Fermions at fillings 2/7, 3/7 and 3/5 of the lowest Landau level, with V₁ = 1 and V₅ = 0.5

Spin-polarized fermions on the infinite plane are confined to the lowest Landau level, with ν particles per flux quantum. A pair with relative angular momentum m costs Vₘ, with V₁ = 1 and V₅ = 0.5, and all others zero. We bound e, the least energy per particle, in this projected model.

Bounds are rounded outwards: lower ones down, and upper ones (the trial states' energies) up. Gaps and percentages come from the printed numbers.

The guiding centres Rⱼ have a structure factor s = ⟨|Σⱼ exp(ik·Rⱼ)|²⟩/N ≥ 0, averaged over angles and without the mean density's peak. Write x = k² and [f] = ∫s f exp(−x/2) dx. A particle has on average aₘ = 2ν − 2(−1)ᵐ + [Lₘ] ≥ 0 partners of relative angular momentum m, with Laguerre's Lₘ(x). The statistics make aₘ = 0 for even m. Pairs of holes can't be negative in number either, so aₘ ≥ 8 − 4/ν for odd m. With U = L₁ + 0.5L₅ = 3/2 − (7/2)x + (5/2)x² − (5/6)x³ + (5/48)x⁴ − (1/240)x⁵, e = ½ΣVₘaₘ = 1.5ν + 1.5 + [U]/2. Since s ≥ 0, any W ≤ U has [W] ≤ [U]. A certificate is a W whose moment the constraints bound from below. Interval arithmetic proves each inequality for all x > 0.

Those are the pair constraints. For three-fermion operators O, ⟨O†O + OO†⟩ ≥ 0 gives matrix conditions on the same unknowns. T2 is for a pair with odd m and a hole with angular momentum j about it, up to some m + j. Its diagonal is aₘ/4 + [ψ] ≥ 1, where ψ = 2(i!/(i + l)!) xˡ Lᵢ⁽ˡ⁾(x)² exp(−x/2), i = min(m, j) and l = |m − j|. T1 is for three particles, up to some total angular momentum, and starts with 3a₁ + a₃ ≥ 16 − 16/(3ν).

ν = 2/7. No short certificate was found that gains much.

ν = 3/7. No short certificate was found that gains much.

ν = 3/5. Take W = U.

So [W] = −2.8 + (a₁ − 4/3) + 0.5(a₅ − 4/3), and e ≥ 2.4 − 1.4 = 1.

Upper bounds come from Hartree–Fock states. Uniform occupation gives 2νΣVₘ, and each density wave adds its direct energy less its exchange. Laughlin's 1/p state has aₘ = 0 for m < p, so its energy is at most the largest that the constraints then allow. Each crystal starts as named and is iterated towards self-consistency, which changes its pattern where marked.

State | ν = 2/7 | ν = 3/7 | ν = 3/5
uniform occupation | 0.858 | 1.286 | 1.800
stripes | 0.399 (period 3) | 0.851 (period 3) | 1.501 (period 3)
triangular Wigner crystal | 0.510 | 0.888 | 1.547 (of holes)
triangular crystal of 2-particle bubbles | 0.653 | 1.053 | 1.552 (of holes, partly rearranged)
triangular crystal of 3-particle bubbles | 0.790 | 0.777 (relaxed to another pattern) | 1.680 (of holes)
Laughlin fluid | 0.982 (1/3 with quasiholes) | – | –
domains of Laughlin's 1/3 and 2/3 | – | 1.334 | 1.810

Optimized lower bounds follow, first from the pair constraints up to a given m, and last with one group of them left out.

Constraints | ν = 2/7 | ν = 3/7 | ν = 3/5 | Time
m ≤ 5 | 0 | 0 | 1.000 | <0.01 s
m ≤ 7 | 0 | 0 | 1.000 | 0.01 s
m ≤ 11 | 0 | 0 | 1.000 | 0.02 s
m ≤ 15 | 0 | 0 | 1.000 | 0.03 s
m ≤ 19 | 0 | 0 | 1.000 | 0.04 s
pairs and T1 to 15 | 0 | 0.260 | 1.059 | 0.2 s
pairs and T2 to 4 | 0 | 0 | 1.000 | 0.04 s
pairs and T2 to 10 | 0 | 0.305 | 1.114 | 0.4 s
pairs and T1 to 15 and T2 to 16 | 0 | 0.423 | 1.195 | 1.6 s
m ≤ 19 without aₘ ≥ 0 | −0.883 | −0.106 | 0.999 | –
m ≤ 19 without hole pairs | – | – | 0.825 | –

With gaps relative to the best trial energy:
At ν = 2/7, 0 ≤ e ≤ 0.399 (100%); these constraints give only the trivial lower bound.
At ν = 3/7, 0.423 ≤ e ≤ 0.777 (46%); T1 and T2 close 54% of the gap that pairs leave.
At ν = 3/5, 1.195 ≤ e ≤ 1.501 (20%); T1 and T2 close 39% of the gap that pairs leave.

The first amplitudes at the relaxations' optima are uncertified. They're left out for ν = 2/7 and ν = 3/7.

m | 1 | 3 | 5 | 7
ν = 3/5: aₘ with pair constraints | 1.33 | 3.78 | 1.33 | 2.37
with T1 and T2 | 1.51 | 3.32 | 1.77 | 2.00
in the best trial state | 1.94 | 2.75 | 2.12 | 2.25